Three-spin clusters in a Heisenberg magnet on a square

Site i has spin sᵢ and spin vector Sᵢ (ħ = 1). Enclose the lowest eigenvalue E₀ of
  (a) H = S₁·S₂ + S₁·S₄ + S₂·S₃ + S₃·S₄, with all spins 1/2
  (b) H = S₁·S₂ + 4S₁·S₄ + S₂·S₃ + 4S₃·S₄, with all spins 1/2
  (c) H = S₁·S₂ + 2S₁·S₄ + S₂·S₃ + S₃·S₄, with all spins 1/2
  (d) H = 3S₁·S₂ + 4S₁·S₄ + 4S₂·S₃ + 4S₃·S₄, with all spins 1/2

Bounds are rounded outwards (lower ones down, upper ones up). Percentages come from the rounded numbers as printed.

(a) Giving each term its own lowest eigenvalue, E₀ ≥ −3. On the doublets of three spins ½, the swaps 2Sᵢ·Sⱼ + ½ act as reflections in mirrors 60° apart. So a cluster with couplings u, v, w has the levels −(u + v + w)/4 ± R/2, with R² = u² + v² + w² − uv − uw − vw, and a quartet at (u + v + w)/4. Split H into these parts:
  S₁·S₂ + S₁·S₄ has R² = 1 + 1 − 1 = 1, minimum −1
  S₂·S₃ + S₃·S₄ has R² = 1, minimum −1
So E₀ ≥ −2.

For an upper bound, take the state with
  S₁ + S₃ (spin 1) and S₂ + S₄ (spin 1) coupled to spin 0, with scalar product −2
In a group of sites at its largest spin p, Sᵢ acts as sᵢ/p times the group's spin, and an inner bond gives sᵢsⱼ. This gives ⟨H⟩ = −1/2 − 1/2 − 1/2 − 1/2 = −2. The bounds meet, so E₀ = −2.

(b) Term by term, E₀ ≥ −15/2. Split H into these parts:
  S₁·S₂ + S₁·S₄ has R² = 1, minimum −1
  3S₁·S₄ + 3S₃·S₄ has R² = 9 + 9 − 9 = 9, minimum −3
  S₂·S₃ + S₃·S₄ has R² = 1, minimum −1
The shared terms add up: 1 + 3 = 4 for S₁·S₄; 3 + 1 = 4 for S₃·S₄. So E₀ ≥ −5.

For an upper bound, take the state with
  S₁ + S₃ (spin 1) and S₂ + S₄ (spin 1) coupled to spin 0, with scalar product −2
This gives ⟨H⟩ = −1/2 + 4·(−1/2) − 1/2 + 4·(−1/2) = −5. The bounds meet, so E₀ = −5.

(c) Term by term, E₀ ≥ −15/4. Split H into these parts:
  S₁·S₂ + (3/2)S₁·S₄ has R² = 1 + 9/4 − 3/2 = 7/4, minimum −5/8 − √7/4
  (1/2)S₁·S₄ + (1/3)S₃·S₄ has R² = 1/4 + 1/9 − 1/6 = 7/36, minimum −5/24 − √7/12
  S₂·S₃ + (2/3)S₃·S₄ has R² = 1 + 4/9 − 2/3 = 7/9, minimum −5/12 − √7/6
Here 3/2 + 1/2 = 2 for S₁·S₄; 1/3 + 2/3 = 1 for S₃·S₄. So E₀ ≥ −5/4 − √7/2 ≥ −2.5729.

For an upper bound, take −a + 2b, where a = (1,2)(3,4), b = (1,4)(2,3) are products of singlets (↑↓ − ↓↑)/√2. Between two of them, Sᵢ·Sⱼ is −3/4 or 3/4 times the overlap if their bonds link i to j in an odd or even number of steps, and otherwise 0. So
  ⟨a|H|a⟩ = (3/4)(−1 − 1) = −3/2
  ⟨a|b⟩ = −1/2, ⟨a|H|b⟩ = (−3/8)(−1 − 2 − 1 − 1) = 15/8
  ⟨b|H|b⟩ = (3/4)(−2 − 1) = −9/4
and ⟨H⟩ = [−3/2 − 4·(15/8) + 4·(−9/4)]/[1 − 4·(−1/2) + 4] = −18/7 ≤ −2.5714.

Hence −2.5729 ≤ E₀ ≤ −2.5714, a gap of 0.058% of the trial energy's depth below the spectrum's mean (at 0). Numerically (uncertified) E₀ ≈ −2.57288, so the upper bound has all of the slack, but for rounding.

(d) Term by term, E₀ ≥ −45/4. Split H into these parts:
  3S₁·S₂ + 3S₂·S₃ has R² = 9 + 9 − 9 = 9, minimum −3
  4S₁·S₄ + 3S₃·S₄ has R² = 16 + 9 − 12 = 13, minimum −7/4 − √13/2
  S₂·S₃ + S₃·S₄ has R² = 1, minimum −1
Here 3 + 1 = 4 for S₂·S₃, S₃·S₄. So E₀ ≥ −23/4 − √13/2 ≥ −7.5528.

For an upper bound, take −4a + 5b, where a = (1,2)(3,4), b = (1,4)(2,3). So
  ⟨a|H|a⟩ = (3/4)(−3 − 4) = −21/4
  ⟨a|b⟩ = −1/2, ⟨a|H|b⟩ = (−3/8)(−3 − 4 − 4 − 4) = 45/8
  ⟨b|H|b⟩ = (3/4)(−4 − 4) = −6
and ⟨H⟩ = [16·(−21/4) − 40·(45/8) + 25·(−6)]/[16 − 40·(−1/2) + 25] = −459/61 ≤ −7.5245.

Hence −7.5528 ≤ E₀ ≤ −7.5245, a gap of 0.38% of the trial energy's depth below the spectrum's mean (at 0). Numerically E₀ ≈ −7.5249, so the lower bound has 99% of the slack.